Quantum bond vibrations in a C₁₅H₉⁻ skeleton with one five-membered ring and three six-membered rings

In a Su–Schrieffer–Heeger model without Coulomb terms, 16 π electrons in all, each of spin ½, move on 15 carbon atoms, bonded along 1–2–3–4–5–6–7–8–9–10–1, 3–15–14–5, 4–9, 6–11–12–13–14. The one-electron matrix h has −t on each of the 18 bonds, and each t is the coordinate of its own untruncated oscillator, with the potential (t − 1)²/κ and the quantum ω. In units of an unstrained bond's hopping, κ = 0.8 and ω = 0.2. Enclose the ground energy E, counted from the free oscillators' zero-point energy.

Bounds are rounded outwards (lower ones down, upper ones up), and both terms of a bond's energy are rounded so as to lower it. The tables' gaps come from the printed numbers.

At t = 1, det(x + h) = (x⁷ + 2x⁶ − 6x⁵ − 11x⁴ + 9x³ + 15x² − 4x − 5)(x⁸ − 2x⁷ − 8x⁶ + 15x⁵ + 17x⁴ − 31x³ − 8x² + 17x − 2). The occupied Hückel levels are −2.560, −1.951, −1.773, −1.339, −1.142, −0.819, −0.769, −0.129, which before rounding give −20.962. A Lewis structure that doubles 1–10, 3–15, 4–9, 5–14, 6–11, 7–8, 12–13, at t = 1.8, gives E ≤ −7·2.8 = −19.6.

At any geometry the electrons' energy is at least −tr|X| + μ, with X = h − μ, and tr|X| ≤ tr(A + XA⁻¹X)/2 for every matrix A > 0. That is quadratic in the t's, so H lies above a set of softened harmonic oscillators. For μ = 0 and a diagonal A, each atom adds −A/2. A bond gains −ct², with c the mean of 1/A on its two atoms, and its ground energy is −c/(1 − κc) + (ω/2)(√(1 − κc) − 1).
A = 2.4, as in McClelland's bound, gives E ≥ −15·1.2 − 18(0.625 + 0.0184) = −29.5812. Better, take A = 2.2 on the nine atoms with two bonds and 2.6 on the six atoms with three bonds:
five bonds of type 2–2: c = 5/11, 1 − κc = 7/11, energy −0.7143 − 0.0203
eight bonds of type 2–3: c = 60/143, 1 − κc = 95/143, energy −0.6316 − 0.0185
five bonds of type 3–3: c = 5/13, 1 − κc = 9/13, energy −0.5556 − 0.0168
So E ≥ −(9·2.2 + 6·2.6)/2 − 5·0.7346 − 8·0.6501 − 5·0.5724 = −29.4358.

From above, relaxing the bonds to t = 1 + κp, with p the bond order, moves the levels to −3.69, −2.88, −2.61, −2.03, −1.65, −1.31, −1.08, −0.23, at an elastic cost of 5.006. From the unrounded levels, that determinant gives E ≤ −25.949, and mixing in states with one phonon and one electron–hole pair gives E ≤ −26.073 (30 ms). The unrounded levels' HOMO–LUMO gap goes from 0.734 to 1.216. The tables give upper minus lower bound relative to the upper bound's gain over Hückel, here 5.111. The choice A = |X|, with μ at the Fermi level, makes the inequality exact at one geometry. At the relaxed one its diagonal is 2.06, 1.92, 2.33, 2.25, 2.25, 2.30, 1.97, 1.97, 2.30, 1.92, 1.92, 2.06, 1.92, 2.33, 1.83. The first two rows are worked above, and each later bound is a separate certificate with a full matrix A.
A | E ≥ | gap
a number | −29.5812 | 69%
by number of bonds | −29.4358 | 66%
|X| with every t ≈ 1.47 | −26.638 | 11%
|X| at the relaxed geometry | −26.497 | 8.3%
optimized (40 ms) | −26.476 | 7.9%

At the relaxed geometry the comparison potential touches the true one and is convex, so for classical nuclei that geometry is the global minimum (to 10⁻⁶ in energy). The optimized A leaves frequencies of 0.59 to 0.83 times ω. Against the determinant it loses 0.527, 3.4% of that in the potential's minimum and 96.6% in zero-point energy, while the phonon admixture gains 0.124. Uncertified:
bonds | Hückel p | relaxed t | mean t in the lower bound
1–2, 12–13 | 0.68 | 1.56 | 1.55
1–10, 11–12 | 0.65 | 1.50 | 1.50
2–3, 13–14 | 0.56 | 1.44 | 1.43
3–4, 5–14 | 0.48 | 1.38 | 1.38
3–15, 14–15 | 0.57 | 1.47 | 1.46
4–5 | 0.55 | 1.44 | 1.43
4–9, 5–6 | 0.52 | 1.42 | 1.41
6–7, 8–9 | 0.50 | 1.36 | 1.37
6–11, 9–10 | 0.60 | 1.50 | 1.48
7–8 | 0.78 | 1.66 | 1.63

one change | range of relaxed t | E ≥, relaxed A | E ≥, optimized A | E ≤ | gap
ω = 0.03 | as above | −26.032 | −26.032 | −25.970 | 1.2%
ω = 0.3 | as above | −26.770 | −26.726 | −26.127 | 12%
ω = 0.5 | as above | −27.316 | −27.208 | −26.223 | 19%
ω = 1 | as above | −28.682 | −28.332 | −26.415 | 35%
κ = 0.1 | 1.05 to 1.08 | −21.668 | −21.667 | −21.605 | 9.6%
κ = 0.2 | 1.10 to 1.16 | −22.368 | −22.366 | −22.247 | 9.3%
κ = 0.3 | 1.14 to 1.24 | −23.064 | −23.059 | −22.886 | 9.0%
κ = 1.2 | 1.50 to 2.02 | −29.213 | −29.174 | −28.617 | 7.3%
κ = 1.5 | 1.58 to 2.30 | −31.251 | −31.190 | −30.527 | 6.9%